A particle in a hexomino

· A B C D
E F · · ·

A to F are unit squares. Bound the lowest eigenvalue λ of the continuum −∇² in the lettered region, with ψ = 0 on its walls. Is the five-point finite-difference eigenvalue a bound here?

Bounds are rounded outwards (lower ones down, upper ones up). Gaps and percentages come from the printed bounds.

Enlarging the region lowers λ, so the enclosing 5×2 box gives λ ≥ π²(1/25 + 1/4) ≥ 2.862. Rounding it into a disc of the same area 6 also lowers it (Faber–Krahn), so λ ≥ 2.4048²π/6 ≥ 3.028. Along a wall-to-wall chord of length ℓ, the kinetic energy is at least π²/ℓ² per unit probability. Summed over the axis-parallel chords through a point, 1/ℓ² is 1/16 + 1/4 = 5/16 in A; 1/4 + 1/4 = 1/2 in F; 1/16 + 1 = 17/16 in B, C and D; 1/4 + 1 = 5/4 in E. So λ ≥ 5π²/16 ≥ 3.084.

The inscribed 4×1 rectangle ABCD gives λ ≤ 17π²/16 ≤ 10.49. A better trial state mixes the normalized ground states of three rectangles, each extended by zero: u₁ on ABCD (4×1, level 10.49), u₂ on AF (1×2, level 12.34) and u₃ on EF (2×1, level 12.34). Where they overlap, (∫uᵢuⱼ, ∫∇uᵢ·∇uⱼ) is (0.144, 0.445) for u₁u₂; (0.360, 1.78) for u₂u₃. These are rounded to the safe side, and ψ = 10u₁ + 7u₂ + 5u₃ has ∫ψ² ≥ 219.36 and ∫|∇ψ|² ≤ 2149.06, so λ ≤ 9.797.

Hersch's method gives each shared edge its own number p, and adds p∫ψ² over that edge to the energy on one side and −p∫ψ² on the other, which changes nothing in total. Each square then separates into intervals with these Robin coefficients at their ends (∞ at walls), and λ is at least the lowest square's level. The table gives each interval's two coefficients and its ground state, with rounded constants and coordinates measured within the square, and adds up the exact levels, each rounded down.

square | x ends: ground state | y ends: ground state | level ≥
A | (∞, 1.6): sin(2.20x) | (0, ∞): cos(πy/2) | 4.83 + 2.46 = 7.29
B | (−1.6, 1.6): exp(−1.6x) | (∞, ∞): sin(πy) | −2.56 + 9.86 = 7.30
C | (−1.6, 1.7): sinh(1.60(1−x) + 1.7) | (∞, ∞): sin(πy) | −2.55 + 9.86 = 7.31
D | (−1.7, ∞): sinh(1.55(1−x)) | (∞, ∞): sin(πy) | −2.42 + 9.86 = 7.44
E | (∞, −1.7): sinh(1.55x) | (∞, ∞): sin(πy) | −2.42 + 9.86 = 7.44
F | (1.7, ∞): sin(2.22(1−x)) | (∞, 0): sin(πy/2) | 4.94 + 2.46 = 7.40

Hence λ ≥ 7.29, set by A. Subdividing tightens this. Each row below uses the optimal p on its grid for the lower bound, and Rayleigh–Ritz with piecewise biquadratic functions for the upper one. Graded parts grow as 1:3:5:… from both ends.

parts per side | numbers p | functions | lower | upper | gap/upper | time
1 | 5 | 11 | 7.36 | 8.85 | 17% | 7 ms
2 equal | 34 | 69 | 7.88 | 8.71 | 9.5% | 10 ms
4 equal | 164 | 329 | 8.25 | 8.63 | 4.4% | 20 ms
8 equal | 712 | 1425 | 8.43 | 8.61 | 2.1% | 50 ms
8 graded | 712 | 1425 | 8.504 | 8.589 | 0.99% | 90 ms
16 graded | 2960 | 5921 | 8.562 | 8.587 | 0.29% | 0.3 s

The certificate's 7.29 closes 76% of the gap between the chords' 3.084 and the upper bound 8.587.

On a box, the five-point Laplacian always underestimates λ. On this region it gives, in floating point:

spacing | inner points | eigenvalue | verdict
1/2 | 11 | 8.273 | too low
1/3 | 34 | 8.684 | too high
1/4 | 69 | 8.735 | too high
1/6 | 175 | 8.719 | too high
1/8 | 329 | 8.693 | too high
1/12 | 781 | 8.658 | too high
1/16 | 1425 | 8.639 | too high
1/24 | 3289 | 8.619 | too high

It errs on both sides, so it is no bound of either kind.